9 repelling beads joined by 15 springs

Classical beads a to i move in three dimensions. Each of the springs ab, ae, af, bc, bh, cd, ch, ci, de, di, ef, fg, gh, gi, hi has the energy r²/2, and each of the 36 pairs of beads adds 1/r, r being their distance. Springs can cross. Enclose the lowest energy E₀.

Bounds are rounded outwards (lower ones down, upper ones up), the best c down, and energies in other dimensions up. Gaps come from the printed bounds.

For any w > 0, 1/r ≥ m(w) − wr²/2 with m = (3/2)w^(1/3), and equality at w = 1/r³. Giving each pair a weight w leaves Σ m(w) plus a quadratic form in the positions, with the matrix Ω = L − L(w), where L is the springs' graph Laplacian and L(w) that of the weights. So Ω ⪰ 0 proves E₀ ≥ Σ m(w).

Equal weights. The degrees are 3, 3, 4, 3, 3, 3, 3, 4, 4, and det(λ − L) = λ(λ² − 6λ + 6)(λ³ − 12λ² + 45λ − 51)². Its lowest nonzero root, 1.2679, must cover the eigenvalue 9w of L(w), so w = 0.1408 (rounded down) and E₀ ≥ 28.09.

Paths. There are 15, 18, 3 pairs at graph distances D = 1, 2, 3. Try w = c/D³. By Cauchy–Schwarz a pair's r² is at most D times the sum of r² along a shortest path, so it loads each spring there by c/D², shared equally among such paths. The loads, divided by c, are
ab de fg: 1 + 4/4 + 1/9 = 2.1111
bc bh cd di gh gi: 1 + (5/2)/4 + (1/2)/9 = 1.6806
ae af ef: 1 + 2/4 + (1/2)/9 = 1.5556
ch ci hi: 1 + 1/4 + (1/2)/9 = 1.3056
Loads up to 1 keep Ω ⪰ 0, so c ≈ 0.4737. The unrounded c gives m ≈ 1.1693, 0.5846, 0.3898 and E₀ ≥ 29.23. Testing Ω directly allows c = 0.6122, for 31.84.

Free weights. E is convex in the Gram matrix of the beads, so its minimum in 8 dimensions is easy to find, and its unrounded distances give the best w, here rounded down.
pairs | D | r | w | m
ab de fg | 1 | 1.408 | 0.357 | 1.06410
ae af ef | 1 | 1.164 | 0.633 | 1.28793
bc bh cd di gh gi | 1 | 1.223 | 0.547 | 1.22674
ch ci hi | 1 | 1.073 | 0.809 | 1.39768
ac ah ce ei fh fi | 2 | 2.159 | 0.0993 | 0.69461
ad ag be bf df eg | 2 | 2.066 | 0.113 | 0.72519
bd bg dg | 2 | 1.961 | 0.132 | 0.76375
bi cg dh | 2 | 1.897 | 0.146 | 0.78985
ai cf eh | 3 | 2.431 | 0.0696 | 0.61701
Ω has the diagonal 0.883, 0.913, 0.874, 0.913, 0.883, 0.883, 0.913, 0.874, 0.874, and exact elimination finds only the positive pivots 0.883, 0.445, 0.537, 0.647, 0.263, 0.008, 0.01, 0.01. So E₀ ≥ 33.640. Weights of 14 digits (<0.01 s) give 33.659329, and with the best of 150 descents in 3D,
33.659329 ≤ E₀ ≤ 33.659330.

Relative to the upper bound, the gap is 17% with equal weights, 13% with paths, 5.4% with the best c and under 0.0001% with free weights. The relaxed optimum spans 3 dimensions (numerically), with Σx² = 6.54, 3.18, 3.18 along its principal axes. The best energies found in 1D (44.0403) and in 2D (35.5736) obey the same bound.